Exactly solvable pieces for the spin-1 Heisenberg model on the pendant-spin rutile net, J = (1, −2/3, 1, 1)

Spins 1 sit on the infinite rutile net with one extra site hanging from every site. Its 3D cell has twelve sites (A1, A2, B1 to B4, C1, C2, D1 to D4), and B1(1,−1,0) is B1 shifted by (1,−1,0) cells. Each cell's 18 bonds form four symmetry classes:
class 1, J₁ = 1: A1–B3, A1–B4, A2–B1(1,−1,0), A2–B2 (making three-site paths)
class 2, J₂ = −2/3: A1–B1, A1–B1(0,0,−1), A1–B2, A1–B2(0,0,−1), A2–B3(0,−1,0), A2–B3(0,−1,1), A2–B4(1,0,0), A2–B4(1,0,1) (making one-dimensional strands)
class 3, J₃ = 1: A1–C1, A2–C2 (to the pendant sites, making dimers)
class 4, J₄ = 1: B1–D1, B2–D2, B3–D3, B4–D4 (to the pendant sites, making dimers)
H = Σ J Sᵢ·Sⱼ counts each bond once, with ħ = 1. Bound the ground-state energy per site, e.

Decimal bounds are rounded outwards (lower ones down, upper ones up). Gaps and percentages come from the printed numbers.

Let cₖ be the mean of ⟨S·S⟩ over class k. The classes have 1/3, 2/3, 1/6 and 1/3 bonds per site, so e = (1/3)c₁ − (4/9)c₂ + (1/6)c₃ + (1/3)c₄. An operator inequality on a small piece, averaged over its symmetry copies, constrains c₁, c₂, c₃ and c₄ in any state. Minimizing e under such constraints gives a lower bound. A piece's sites are numbered as listed, and a sum of spins shares its letter with its quantum number.

Single bonds allow −2 ≤ c₁, c₂, c₃, c₄ ≤ 1, so e ≥ −19/9, with the optimum c = (−2, 1, −2, −2).

Stars.
(a) On the two-arm star {A1, B3, C1}, K = S₂+S₃ and T = S₁+K give S₁·K = (1/2)T(T+1) − (1/2)K(K+1) − 1, with minimum −3 at (K, T) = (2, 1) (next −2 at (1, 0), then −1 at (1, 1) and (2, 2)). Its bonds 1–2 (class 1) and 1–3 (class 3) give c₁ + c₃ ≥ −3, which the last optimum's −4 violates.
(b) The two-arm star {B1, D1, A2(−1,1,0)} has the levels of (a). Its bonds 1–3 (class 1) and 1–2 (class 4) give c₁ + c₄ ≥ −3, which the last optimum's −4 violates.
By c₂ ≤ 1, c₄ ≥ −2, (a) and (b), e = (4/9)(−c₂) + (1/6)c₄ + (1/6)(c₁ + c₃) + (1/6)(c₁ + c₄) ≥ −4/9 − 1/3 − 1/2 − 1/2 = −16/9, now at c = (−1, 1, −2, −2).

Complete multipartite pieces gain nothing, as c = (−1, 1, −2, −2) still satisfies the one inequality kept for these pieces: 4c₂ ≥ −6, from equal weights on the square {A1, A1(0,0,1), B1, B2} (opposite corners first).

Trial states give upper bounds.
Put A2, B3, B4, C1, D1 and D2 down and A1, B1, B2, C2, D3 and D4 up in every cell. Then 4 of 4, 0 of 8, 2 of 2 and 4 of 4 bonds are antiparallel, so c = (−1, 1, −1, −1) and e ≤ −23/18 < −1.2777.
On each antiparallel bond, with i up and j down, now apply exp(−2iθ SˣᵢSʸⱼ), and write s = sin θ, u = cos θ. These gates commute, and a partner of spin S shortens a site's mean spin by u^(2S). Summing 2S over a site's partners gives m = 6 (A1, A2), 4 (B1, B2, B3, B4) and 2 (C1, C2, D1, D2, D3, D4). With g = uᵐ⁻¹, a gated bond's ⟨S·S⟩ is multiplied by gᵢgⱼ + s(gᵢ + gⱼ), and any other's by u^(2S) for each partner that its ends don't share:
  c₁ = −u⁸ − su³ − su⁵
  c₂ = u¹⁰
  c₃ = −u⁶ − su − su⁵
  c₄ = −u⁴ − su − su³
At s = 0.17, c ≈ (−1.2100, 0.8636, −1.2413, −1.2732) and e ≤ −1.4184.
Or isolate the bonds {A1, C1}, {A2, C2}, {B1, D1}, {B2, D2}, {B3, D3} and {B4, D4}, repeated in every cell. Rotation-averaged ground states make all other bonds vanish. So e ≤ (−6 × 2)/12 = −1.

Each row keeps the pieces above it, except in the last column. Gaps run from the exact fractions above to the −1.4184 of the gated state, relative to its magnitude.
pieces added | inequalities kept for these pieces (the strongest for each left side) | e ≥ | gap | e ≥ from these and single bonds
single bonds | 8 | −2.1112 | 49% | −2.1112
stars | 21 | −1.7778 | 25% | −1.7778
complete multipartite pieces | 1 | −1.7778 | 25% | −2.1112
Of the inequalities kept in all rows together, 19 aren't printed above, as no bound in the table needs them.

So −1.7778 ≤ e ≤ −1.4184. The gated state leaves slack 0.1364 in c₂ ≤ 1, 0.7268 in c₄ ≥ −2, 0.5487 in (a) and 0.5168 in (b). Multiplied by 4/9, 1/6, 1/6 and 1/6, that is 17%, 34%, 25% and 24% of the gap of 0.3594. With e ≤ −1.4184, single bonds and the lettered inequalities force c₁ ≤ 0.079; c₂ ≥ 0.191; c₃ ≤ 0.157; c₄ ≤ −0.421.